Magnetization steps of spins 3/2 on a 2×5 grid

All 10 sites have spin s = 3/2. H = Σ J Sᵢ·Sⱼ over 13 bonds:
J = 1 on 1–2, 1–6, 2–3, 2–7, 3–4, 3–8, 4–5, 4–9, 5–10, 6–7, 7–8, 8–9, 9–10
Bound the lowest energy E(S) of each total spin. With M the total Sᶻ, which M are provably the ground state's in H − hM?

Bounds on E(S) are rounded outwards (lower ones down, upper ones up), and the largest ε is rounded up. Gaps, steps and percentages come from the printed numbers.

The polarized state has E(15) = 13×2.25 = 29.25. A magnon Σ uᵢS⁻ᵢ lowers this by ε if εuᵢ = Σⱼ J sⱼ(uᵢ − uⱼ). Here Σⱼ J sⱼ is 3 on {1,5,6,10} and 4.5 on {2,3,4,7,8,9}, which leads to ε(ε − 3)(ε² − (9/2)ε + 9/4)(ε² − (15/2)ε + 45/4)(ε² − (21/2)ε + 99/4)(ε² − (27/2)ε + 171/4) = 0. The largest ε is the top root of ε² − (27/2)ε + 171/4, just under 8.4271. With each spin split into 2s spins 1/2, magnons are bosons whose hard cores and SᶻSᶻ repulsion (J > 0) only raise the energy, so E(15 − k) ≥ 29.25 − 8.4271k, and ε is the saturation field.

For S = 13, split H − (25/3)M into solvable pieces, whose minima add up to a lower bound. S(A) sums the spins on the sites A, and a ⊗ b → c gives the sizes of two spins and of their sum. M′ is a piece's own M:
  (7/18) S₁·S₂ − (7/6)M′ is least at 3/2 ⊗ 3/2 → 2: (7/18)×(−3/4) − (7/6)×2 = −21/8; likewise S₄·S₅, S₆·S₇ and S₉·S₁₀
  (1/2) S₁·S₆ − (11/3)M′ is least at 3/2 ⊗ 3/2 → 3: (1/2)×(9/4) − (11/3)×3 = −79/8; likewise S₅·S₁₀
  (7/18) S₂·S₃ − (7/6)M′ is least at 3/2 ⊗ 3/2 → 2: (7/18)×(−3/4) − (7/6)×2 = −21/8; likewise S₃·S₄, S₇·S₈ and S₈·S₉
  (1/9) S₂·S(1,3) − (1/2)M′ is least at 3/2 ⊗ 3 → 7/2: (1/9)×0 − (1/2)×(7/2) = −7/4; likewise S₄·S(3,5), S₇·S(6,8) and S₉·S(8,10)
  (1/2) S(1,7)·S(2,6) − 3M′ is least at 3 ⊗ 3 → 5: (1/2)×3 − 3×5 = −27/2; likewise S(4,10)·S(5,9)
  (1/2) S(2,8)·S(3,7) − (5/2)M′ is least at 3 ⊗ 3 → 4: (1/2)×(−2) − (5/2)×4 = −11; likewise S(3,9)·S(4,8)
Bonds in several pieces get their full J: 1/2 + 7/18 + 1/9 = 1 on 1–2, 2–3; 2×1/2 = 1 on 1–6, 2–7, 3–8 (and bonds equivalent by symmetry). The pieces' fields total 11/3 + 3 + 7/6 + 1/2 = 25/3 on 1, 5, 6, 10; 3 + 5/2 + 2×7/6 + 1/2 = 25/3 on 2, 4, 7, 9; 2×5/2 + 2×7/6 + 2×1/2 = 25/3 on 3, 8. The sum is −4×21/8 − 2×79/8 − 4×21/8 − 4×7/4 − 2×27/2 − 2×11 = −387/4, so at M = S, E(S) ≥ −387/4 + (25/3)S.

A moment bound minimizes ⟨H⟩ requiring only ⟨O†O⟩ ≥ 0 for spin polynomials O of a given degree (at degree 3, scalars and vectors on connected sites), and that S² acts as S(S+1) in the moments used. From degree 2 it also uses two facts about a sector's lowest state: ⟨[H, Sᵢ·Sⱼ×Sₖ]⟩ = 0, and ⟨[O, [H, O]]⟩ ≥ 0 for O = Σ c Sᵢ·Sⱼ. At S = 13 the sizes are 15 (<0.1 s), 300 (0.3 s) and 1096 (1 s) moments. Certified bounds on E(S), with the pieces retuned for each S:
S | multiplets | magnons ≥ | pieces ≥ | degree 1 ≥ | degree 2 ≥ | degree 3 ≥ | trial ≤
14 | 9 | 20.822 | 20.250 | 4.133 | 20.693 | 20.822 | 20.823
13 | 45 | 12.395 | 11.583 | −3.139 | 12.865 | 13.074 | 13.091
12 | 165 | 3.968 | 3.250 | −9.825 | 5.717 | 5.976 | 6.010
11 | 485 | −4.459 | −3.417 | −15.942 | −0.791 | −0.502 | −0.452
10 | 1197 | −12.886 | −9.750 | −21.506 | −6.690 | −6.384 | −6.320
9 | 2553 | −21.313 | −15.750 | −26.530 | −12.003 | −11.692 | −11.616
8 | 4785 | −29.740 | −20.417 | −31.023 | −16.749 | −16.444 | −16.359
7 | 7965 | −38.167 | −24.973 | −34.996 | −20.945 | −20.654 | −20.563
6 | 11,845 | −46.594 | −28.893 | −38.456 | −24.602 | −24.334 | −24.241
5 | 15,753 | −55.021 | −32.393 | −41.411 | −27.731 | −27.493 | −27.400
4 | 18,657 | −63.449 | −34.750 | −43.864 | −30.337 | −30.135 | −30.046
3 | 19,425 | −71.876 | −36.500 | −45.822 | −32.423 | −32.260 | −32.181
2 | 17,225 | −80.303 | −36.750 | −47.288 | −33.987 | −33.864 | −33.802
1 | 11,925 | −88.730 | −36.750 | −48.263 | −35.022 | −34.937 | −34.900
0 | 4269 | −97.157 | −36.750 | −48.751 | −35.523 | −35.465 | −35.459

Relative to the spectrum's width, about 29.25 + 35.459 = 64.709, the worst gaps to the trial energies are 95.3% for magnons (at S = 0), 7.7% for pieces (at S = 5), 26% for degree 1 (at S = 14), 0.60% for degree 2 (at S = 8) and 0.14% for degree 3 (at S = 5).

M = S is lowest wherever its trial energy − hS is below the lower bound − hS′ of every other spin S′. That proves these steps below saturation:
  M = 0 between h = 0 and −34.937 + 35.459 = 0.522
  M = 1 between h = −34.9 + 35.465 = 0.565 and −33.864 + 34.9 = 1.036
  M = 2 between h = −33.802 + 34.937 = 1.135 and −32.26 + 33.802 = 1.542
  M = 3 between h = −32.181 + 33.864 = 1.683 and −30.135 + 32.181 = 2.046
  M = 4 between h = −30.046 + 32.26 = 2.214 and −27.493 + 30.046 = 2.553
  M = 5 between h = −27.4 + 30.135 = 2.735 and −24.334 + 27.4 = 3.066
  M = 6 between h = −24.241 + 27.493 = 3.252 and −20.654 + 24.241 = 3.587
  M = 7 between h = −20.563 + 24.334 = 3.771 and −16.444 + 20.563 = 4.119
  M = 8 between h = −16.359 + 20.654 = 4.295 and −11.692 + 16.359 = 4.667
  M = 9 between h = −11.616 + 16.444 = 4.828 and −6.384 + 11.616 = 5.232
  M = 10 between h = −6.32 + 11.692 = 5.372 and −0.502 + 6.32 = 5.818
  M = 11 between h = −0.452 + 6.384 = 5.932 and 5.976 + 0.452 = 6.428
  M = 12 between h = 6.01 + 0.502 = 6.512 and 13.074 − 6.01 = 7.064
  M = 13 between h = 13.091 − 5.976 = 7.115 and 20.822 − 13.091 = 7.731
  M = 14 between h = 20.823 − 13.074 = 7.749 and 29.25 − 20.823 = 8.427
The widest of these, at 14/15 of the full M, spans 8.0% of the saturation field. The graph is bipartite, so Lieb–Mattis gives S = 0 at h = 0 without any numerics.